Cutting planes from counting electrons and coupling spins: 5 electrons in 5 orbitals of SiO⁻ at 2.75 Å

SiO⁻, with its nuclei 2.75 Å apart along z. We keep 5 electrons in 5 localized ROHF/cc-pVDZ orbitals of the doublet, and freeze the other 18. Filled in the mean field: 1 = s(Si), 2 = σ(Si–O). Half filled: 3 = px(Si). Empty: 4 = py(Si), 5 = σ*(Si–O).

H = Σ h_pq E_pq + ½ Σ (pq|rs)(E_pq E_rs − δ_qr E_ps), where E_pq = a_p†a_q + b_p†b_q, and a and b annihilate up and down electrons. Our bounds are for this finite model, defined by these rounded integrals, with h_pq = h_qp, (pq|rs) = (qp|rs) = (rs|pq) and all others zero. All energies are in millihartree.
h11 = −1570, h22 = −1226, h33 = −1231, h44 = −1275, h55 = −922, h12 = −104, h15 = −37, h25 = −161
(11|11) = 414, (11|22) = 287, (11|33) = 350, (11|44) = 366, (11|55) = 229, (22|22) = 360, (22|33) = 273, (22|44) = 285, (22|55) = 375, (33|33) = 343, (33|44) = 317, (33|55) = 225, (44|44) = 373, (44|55) = 234, (55|55) = 560
(12|12) = 37, (13|13) = 72, (14|14) = 77, (15|15) = 22, (23|23) = 15, (24|24) = 17, (25|25) = 132, (34|34) = 20, (35|35) = 7, (45|45) = 9
(11|12) = −13, (11|15) = −14, (11|25) = 78, (22|12) = 36, (22|15) = 26, (22|25) = −20, (33|12) = 10, (33|15) = 4, (33|25) = 58, (44|12) = 14, (44|15) = 7, (44|25) = 63, (55|12) = 26, (55|15) = 27, (55|25) = −160
(12|15) = 28, (12|25) = 2, (13|23) = 10, (13|35) = 7, (14|24) = 13, (14|45) = 9, (15|25) = −5, (23|35) = 10, (24|45) = 11

How far can a lower bound on the energy E of the lowest doublet be raised by linear inequalities that can be derived by hand, with no new matrix conditions? The variational 2-RDM (two-electron reduced density matrix) lower bound, or bootstrap, is a semidefinite program. Its unknowns are the one- and two-body moments (expectation values), and it minimizes ⟨H⟩ under conditions that the true state meets. The moments that it finds, the minimizer, need not be those of any state. They can be taken real, and averaged over spin rotations and the changes of orbitals' signs that leave H unchanged. For an open shell, averaging over rotations makes the program smaller but the bound weaker. We start with the sum rules ⟨N⟩ = 5, ⟨E_pq N⟩ = 5⟨E_pq⟩ and ⟨S²⟩ = ¾, and with ⟨O†O⟩ ≥ 0 for every O that removes two electrons (the P condition), adds two (Q) or moves one (G). At each step we try several further conditions, and keep the cheapest that gains at least nine tenths as much as the best.

For orbital 1, say, α1 = a1†a1, β1 = b1†b1, α1′ = 1 − α1, n1 = E11, m1 = 2 − n1, S1 is its spin, and z1, s1 and d1 project on zero, single and double occupation. A configuration lists the number of electrons in each orbital. The upper bound comes from a trial state, here the lowest doublet eigenvector, at −3869.840. Its main configurations, with their weights rounded down, are 22100 84.9%, 20102 8.0%, 21101 4.9%, 02120 1.4%, 11102 0.15%, 00122 0.14%. Numbers are computed in floating point unless they are called proved. Proved bounds are rounded outwards. Unproved energies and gains can be off by 1 in their last digit, as we round them so that they add up. Working uses the printed numbers, an expectation value given without working uses the unrounded moments, and a 0 may be a small number rounded.

Step 1. P, Q and G give −3878.306, which leaves a gap of 8.466. We show a few of the moments, rounded, in units of 10⁻⁴. We mostly pick ones that differ a lot from the trial state's, or that a test below depends on.
moment | meaning | trial state | minimizer
n4 | electrons in py(Si) | 351 | 3478
z1 | s(Si) empty | 165 | 293
m2n5 | holes in σ(Si–O) times electrons in σ*(Si–O) | 3808 | 4755
S1·S3 | spin correlation of s(Si) and px(Si) | 3 | 130
S2·S3 | spin correlation of σ(Si–O) and px(Si) | 105 | −770
S3·S5 | spin correlation of px(Si) and σ*(Si–O) | −324 | −830
E52 | an electron from σ(Si–O) to σ*(Si–O) | −1524 | −2017
Against the trial state, the minimizer changes the terms of H that move no electrons by +17.24. Among the others, it saves most on moving an electron from σ(Si–O) to σ*(Si–O) (−18.70), then an electron from s(Si) to σ(Si–O) (−6.10).

To find the numbered tests, we scan thousands of simple inequalities at the minimizer, and pick a few that it breaks, favouring short ones with a large estimated gain.

(1) The spin of px(Si) can couple to s(Si) only while that holds one electron, and S1·S3 is −¾ in a singlet and ¼ in a triplet. So S1·S3 ≤ ¼ s1.
⟨¼ s1 − S1·S3⟩ = ¼(174) − 130 = −86.5, which is impossible. The trial state gives 6.1.

(2) X = m2 − n5, or 2 less the electrons in σ(Si–O) and σ*(Si–O), takes integer values, so X² ≥ X.
⟨X⟩ = ⟨m2 − n5⟩ = 4021 − 2584 = 1437
⟨X²⟩ = ⟨m2 + n5 + 2 z2 + 2 d5 − 2 m2n5⟩ = 4021 + 2584 + 2(1117) + 2(816) − 2(4755) = 961
⟨½X(X − 1)⟩ = ½(961) − ½(1437) = −238, which is impossible. The trial state gives 38.

(3) While σ*(Si–O) holds one electron, the other orbitals have spin 0 or 1, to make ½ in all. Then S5·S = ½(S² + S5² − (S − S5)²) is ¾ or −¼. So S5·S ≥ −¼ s5.
⟨S5·S⟩ = ⟨¾ s5 + S1·S5 + S2·S5 + S3·S5 + S4·S5⟩ = ¾(952) + (−64) + (−231) + (−830) + (−274) = −685
⟨¼ s5 + S5·S⟩ = ¼(952) + (−685) = −447, which is impossible. The trial state gives 20.7.

A condition's cost is its number of Lagrange multipliers: one for an equation or inequality, and r(r + 1)/2 for each spin block with r rows, which makes 1000 for P, Q and G. Its gain is the rise in the bound when we add it and solve again.
condition | cost | gain
(1) alone | 1 | 0.194
(2) alone | 1 | 0.463
(3) alone | 1 | 0.719
(1), (2) and (3) | 3 | 1.060
(3) for every choice of orbitals | 5 | 0.770
(2) for every choice of orbitals | 10 | 0.463
(1) for every choice of orbitals | 20 | 0.194
We keep (1), (2) and (3), and the gap falls to 7.406.

Step 2.
moment | meaning | trial state | minimizer
n4 | electrons in py(Si) | 351 | 3315
z2 | σ(Si–O) empty | 826 | 1274
S2·S3 | spin correlation of σ(Si–O) and px(Si) | 105 | −1185
E21 | an electron from s(Si) to σ(Si–O) | 190 | 586
E52 | an electron from σ(Si–O) to σ*(Si–O) | −1524 | −1912

(4) Let T = S2 + S3 + S5, the spin of σ(Si–O), px(Si) and σ*(Si–O), and X = s3 − s2 − s5. If just 3 is singly occupied, X = 1 and a spin is left over, so T² ≥ ¾. Otherwise X ≤ 0. So T² ≥ ¾X.
⟨T² − ¾X⟩ = ⟨(3/2) s2 + (3/2) s5 + 2 S2·S3 + 2 S2·S5 + 2 S3·S5⟩ = (3/2)(941) + (3/2)(808) + 2(−1185) + 2(−196) + 2(−613) = −1364.5, which is impossible. The trial state gives 797. Mixing in 1364.5/2161.5 ≈ 63% of the trial state would repair it, so alone it can close at most that much of the gap.

(5) W = 2 S2·S3 + S2·S4 vanishes unless σ(Si–O) has an unpaired electron. If only orbital 3 has one too, W ≥ −3/2, and if only 4 has, W ≥ −¾. If both have, W is ¾ in the quartet and −¾ ± ½√3 in the doublets. So, rounding down, W ≥ −(13/8) s2.
⟨(13/8) s2 + 2 S2·S3 + S2·S4⟩ = (13/8)(941) + 2(−1185) + 173 ≈ −668, which is impossible. The trial state gives 1055. So alone it can close at most 668/1723 ≈ 39% of the gap.

(6) The spin of σ(Si–O) can't pair fully with px(Si) and σ*(Si–O) at once. They have spin j ≤ 1, and its product with a spin ½ is at least −(j + 1)/2. So S2·(S3 + S5) ≥ −s2.
⟨s2 + S2·S3 + S2·S5⟩ = 941 + (−1185) + (−196) = −440, which is impossible. The trial state gives 465. So alone it can close at most 440/905 ≈ 49% of the gap.

condition | cost | gain
(4) alone | 1 | 0.155
(5) alone | 1 | 0.167
(6) alone | 1 | 0.089
(4), (5) and (6) | 3 | 0.170
(4) for every choice of orbitals | 30 | 0.155
(6) for every choice of orbitals | 30 | 0.116
(5) for every choice of orbitals | 60 | 0.169
We keep (5) alone, and the gap falls to 7.239.

Step 3.
moment | meaning | trial state | minimizer
n4 | electrons in py(Si) | 351 | 3132
s3 | px(Si) singly occupied | 10000 | 8566
z2 | σ(Si–O) empty | 826 | 1254
S1·S2 | spin correlation of s(Si) and σ(Si–O) | −15 | 40
E52 | an electron from σ(Si–O) to σ*(Si–O) | −1524 | −1937

(7) While s(Si) holds one electron, the other orbitals have spin 0 or 1, to make ½ in all. Then S1·S = ½(S² + S1² − (S − S1)²) is ¾ or −¼. So S1·S ≤ ¾ s1.
⟨S1·S⟩ = ⟨¾ s1 + S1·S2 + S1·S3 + S1·S4 + S1·S5⟩ = ¾(175) + 40 + 44 + 36 + (−15) ≈ 236
⟨¾ s1 − S1·S⟩ = ¾(175) − 236 ≈ −105, which is impossible. The trial state gives 23.9. So alone it can close at most 105/128.9 ≈ 81% of the gap.

(8) Let T = S2 + S5, the spin of σ(Si–O) and σ*(Si–O), and R = S − T. They must couple to spin ½, so T·S = ½(S² + T² − R²) is 0 if T² = 0, and otherwise has these ranges: T² = ¾, −¼ to ¾; T² = 2, −½ to 1. So T² + 3 T·S ≥ 0.
⟨T²⟩ = ⟨¾ s2 + ¾ s5 + 2 S2·S5⟩ = ¾(978) + ¾(802) + 2(−214) = 907
⟨T·R⟩ = ⟨S1·S2 + S2·S3 + S2·S4 + S1·S5 + S3·S5 + S4·S5⟩ = 40 + (−602) + (−384) + (−15) + (−574) + 1 = −1534
With T·S = T² + T·R, ⟨T² + 3 T·S⟩ = ⟨4 T² + 3 T·R⟩ = 4(907) + 3(−1534) = −974, which is impossible. The trial state gives 1096. So alone it can close at most 974/2070 ≈ 47% of the gap.

A triangle inequality says that the probabilities of an occupation pattern on three spin orbitals and of its opposite have a nonnegative sum.
condition | cost | gain
(7) alone | 1 | 0.125
(8) alone | 1 | 0.383
(4) alone | 1 | 0.003
(7) and (8) | 2 | 0.466
(7) for every choice of orbitals | 5 | 0.156
(8) for every choice of orbitals | 10 | 0.383
(4) for every choice of orbitals | 30 | 0.003
all triangle inequalities | 240 | 0.190
We keep (7) and (8), and the gap falls to 6.773.

Step 4.
moment | meaning | trial state | minimizer
n4 | electrons in py(Si) | 351 | 2471
m2n5 | holes in σ(Si–O) times electrons in σ*(Si–O) | 3808 | 4484
S2·S3 | spin correlation of σ(Si–O) and px(Si) | 105 | −930
E21 | an electron from s(Si) to σ(Si–O) | 190 | 478
E52 | an electron from σ(Si–O) to σ*(Si–O) | −1524 | −1859
Against the trial state, the minimizer changes the terms of H that move no electrons by +13.16. Among the others, it saves most on moving an electron from σ(Si–O) to σ*(Si–O) (−11.92), then an electron from s(Si) to σ(Si–O) (−4.29).

(9) X = α2′ + β3 − α5 takes integer values, so X(X − 1) ≥ 0.
⟨½X(X − 1)⟩ = ⟨α5 + α2′β3 − α2′α5 − β3α5⟩ = 1241 + 515 − 1182 − 848 = −274, which is impossible. The trial state gives 11.1.

condition | cost | gain
(9) alone | 1 | 0.169
(4) alone | 1 | 0.078
(9) for every choice of orbitals | 30 | 0.169
all triangle inequalities | 240 | 0.180
The last addition has raised the gain of (4) from 0.003 to 0.078. We keep (9) alone, and the gap falls to 6.604.

One more scan finds no promising inequality that differs much from the earlier tests, so we stop.

Erdahl's T1 condition is ⟨O†O + OO†⟩ ≥ 0 for any sum O of products of three annihilators. The three-body terms cancel. T2 is like T1, but for products of a creator followed by two annihilators. T2′ extends T2 by letting each of its two squares add its own single annihilators, on any of the same orbitals, to O.
These four additions cost 7, and close 22% of the gap. Leaving out each addition in turn would lose 1.609, 0.000, 0.533 and 0.169. So (5) could now be dropped. For comparison, P, Q and G would leave 5.512 with all of T1 at a cost of 875, or 0.142 with all of T2′ at a cost of 10455. On top of all of T2′, our inequalities would add next to nothing.

For the member of the multiplet with Sz = S, which S₊ annihilates, instead of the average over rotations, P, Q and G alone would cost 2795 and leave an energy gap of 3.315.

For the conditions that we kept, the Lagrange multipliers write H as a constant plus terms with nonnegative expectation values (a sum-of-squares certificate, too long to print). Rounding them and the trial state, checking in exact arithmetic and rounding the result outwards proves −3876.445 ≤ E ≤ −3869.840.
Evaluating the certificate in the trial state shows where the remaining gap is, rounded so as to add up: 1.617 in P, 0.993 in Q, 2.972 in G, 0.269 in (1), (2) and (3), 0.744 in (7) and (8) and 0.009 in (9). The other condition has under 0.001.